Casimir bounds for a Heisenberg magnet in a field on a tree of six sites

Site i has spin sᵢ and spin vector Sᵢ (ħ = 1). Enclose the lowest eigenvalue E₀ of
  (a) H = 2S₁·S₂ + 2S₂·S₃ + S₃·S₄ + 2S₄·S₅ + 2S₄·S₆ − 2Σᵢ Sᵢᶻ, with all spins 1
  (b) H = S₁·S₂ + S₂·S₃ + S₃·S₄ + S₄·S₅ + S₄·S₆ − 4Σᵢ Sᵢᶻ, with spin 3/2 on site 1; 2 on sites 2 and 4; 1 on sites 3, 5 and 6

Bounds are rounded outwards (lower ones down, upper ones up). Percentages come from the rounded numbers as printed.

(a) Giving each term its own lowest eigenvalue, E₀ ≥ −30. Larger blocks can do better, and the addition of angular momenta solves some of them.

If the spins of two groups of sites add up to p ≥ q, the scalar product of their spin vectors is at least −q(p + 1). Two groups of sites whose spins add up to p and q have, at total spin S, a scalar product of at least [S(S+1) − p(p+1) − q(q+1)]/2. When a block's field μ equals one of its allowed values of S, S(S+1)/2 − μS is least there. Allowing single bonds to take shares of the field, write H as the sum of the left sides in
  2(−S₃ᶻ) ≥ −2
  2(−S₆ᶻ) ≥ −2
  2[S₁·S₂ − (S₁ + S₂)ᶻ] ≥ 2[(2 − 2·2)/2 − 1] = −4
  2S₂·S₃ ≥ −2·1·2 = −4
  S₃·S₄ ≥ −1·2 = −2
  2[S₄·S₅ − (S₄ + S₅)ᶻ] ≥ −4
  2S₄·S₆ ≥ −4
So E₀ ≥ −22.

Allowing stars (a site with some of its neighbours), write H as the sum of the left sides in
  S₂·(S₁ + S₃) ≥ −1·3 = −3
  S₂·(S₁ + S₃) − 2(S₁ + S₂ + S₃)ᶻ ≥ (6 − 2 − 6)/2 − 4 = −5
  S₄·(S₅ + S₆) − 2(S₄ + S₅ + S₆)ᶻ ≥ −5
  S₄·(S₃ + S₅ + S₆) ≥ −1·4 = −4
The shared terms add up: 1 + 1 = 2 for S₁·S₂, S₂·S₃, S₄·S₅, S₄·S₆; −1·2 = −2 for S₂ᶻ, S₁ᶻ, S₃ᶻ, S₄ᶻ, S₅ᶻ, S₆ᶻ. So E₀ ≥ −17.

For an upper bound, take the state with
  S₁ + S₃ (spin 2) and S₂ coupled to spin 1 up, with scalar product −3 and ⟨S₁ᶻ⟩ = ⟨S₃ᶻ⟩ = 3/4, ⟨S₂ᶻ⟩ = −1/2
  S₅ + S₆ (spin 2) and S₄ coupled to spin 1 up, with scalar product −3 and ⟨S₄ᶻ⟩ = −1/2, ⟨S₅ᶻ⟩ = ⟨S₆ᶻ⟩ = 3/4
In a group of sites at its largest spin p, Sᵢ acts as sᵢ/p times the group's spin, and an inner bond gives sᵢsⱼ. The moments follow from a rule: if spins p and q are coupled to total spin S with Sᶻ = S, the first has the mean z component [S(S+1) + p(p+1) − q(q+1)]/(2S + 2). A bond between separate factors of the state gives ⟨Sᵢᶻ⟩⟨Sⱼᶻ⟩. This gives ⟨H⟩ = 2·(−3/2) + 2·(−3/2) + (3/4)·(−1/2) + 2·(−3/2) + 2·(−3/2) − 2·2 = −131/8 = −16.375.

Hence −17 ≤ E₀ ≤ −16.375, a gap of 3.8% of the trial energy's depth below the spectrum's mean (at 0). Numerically (uncertified) E₀ ≈ −16.6431, so the lower bound has 57% of the slack.

(b) Term by term, E₀ ≥ −101/2.

Allowing single bonds to take shares of the field, write H as the sum of the left sides in
  (3/2)(−S₁ᶻ) ≥ −9/4
  (5/2)(−S₃ᶻ) ≥ −5/2
  2(−S₅ᶻ) ≥ −2
  2(−S₆ᶻ) ≥ −2
  S₁·S₂ − (5/2)(S₁ + S₂)ᶻ ≥ (35/4 − 15/4 − 6)/2 − 25/4 = −27/4
  (1/4)S₂·S₃ ≥ −(1/4)·1·3 = −3/4
  (3/4)[S₂·S₃ − 2(S₂ + S₃)ᶻ] ≥ (3/4)[(6 − 6 − 2)/2 − 4] = −15/4
  S₃·S₄ ≥ −3
  S₄·S₅ − 2(S₄ + S₅)ᶻ ≥ (6 − 6 − 2)/2 − 4 = −5
  S₄·S₆ − 2(S₄ + S₆)ᶻ ≥ −5
Here −3/2 − 1·(5/2) = −4 for S₁ᶻ; −5/2 − (3/4)·2 = −4 for S₃ᶻ; −2 − 1·2 = −4 for S₅ᶻ, S₆ᶻ; −1·(5/2) − (3/4)·2 = −4 for S₂ᶻ; 1/4 + 3/4 = 1 for S₂·S₃; −1·2 − 1·2 = −4 for S₄ᶻ. So E₀ ≥ −33.

Allowing stars, write H as the sum of the left sides in
  (1/2)(−S₁ᶻ) ≥ −3/4
  (2/3)[S₁·S₂ − (7/2)(S₁ + S₂)ᶻ] ≥ (2/3)[(63/4 − 15/4 − 6)/2 − 49/4] = −37/6
  (1/4)[S₂·S₃ − 2(S₂ + S₃)ᶻ] ≥ (1/4)[(6 − 6 − 2)/2 − 4] = −5/4
  (1/3)[S₂·(S₁ + S₃) − (7/2)(S₁ + S₂ + S₃)ᶻ] ≥ (1/3)[(63/4 − 6 − 35/4)/2 − 49/4] = −47/12
  (5/12)S₃·(S₂ + S₄) ≥ −(5/12)·1·5 = −25/12
  (5/12)[S₄·(S₅ + S₆) − 4(S₄ + S₅ + S₆)ᶻ] ≥ (5/12)[(20 − 2·6)/2 − 16] = −5
  (7/12)[S₄·(S₃ + S₅ + S₆) − 4(S₃ + S₄ + S₅ + S₆)ᶻ] ≥ (7/12)[(20 − 6 − 12)/2 − 16] = −35/4
Here −1/2 − (2/3)·(7/2) − (1/3)·(7/2) = −4 for S₁ᶻ; 2/3 + 1/3 = 1 for S₁·S₂; −(2/3)·(7/2) − (1/4)·2 − (1/3)·(7/2) = −4 for S₂ᶻ; 1/4 + 1/3 + 5/12 = 1 for S₂·S₃; −(1/4)·2 − (1/3)·(7/2) − (7/12)·4 = −4 for S₃ᶻ; 5/12 + 7/12 = 1 for S₃·S₄, S₄·S₅, S₄·S₆; −(5/12)·4 − (7/12)·4 = −4 for S₄ᶻ, S₅ᶻ, S₆ᶻ. So E₀ ≥ −335/12 ≥ −27.9167.

For an upper bound, take coherent spins in a plane that contains the field, with sites 1 to 6 at 330°, 30°, 300°, 60°, 330°, 330° from the field. Each bond gives its coupling times sᵢsⱼ times a cosine, and each site its field term with sᵢ times a cosine. Leaving out any zeros, ⟨H⟩ = 3·(1/2) + 2·(−1/2) − 6·(√3/2) − 8·(√3/2) − 4·(1/2) − 8·(1/2) − 4·(√3/2) − 4·(√3/2) = −11/2 − 11√3 ≤ −24.5525.

Hence −27.9167 ≤ E₀ ≤ −24.5525, a gap of 14% of the trial energy's depth below the spectrum's mean (at 0). Numerically E₀ ≈ −25.7234, so the lower bound has 65% of the slack.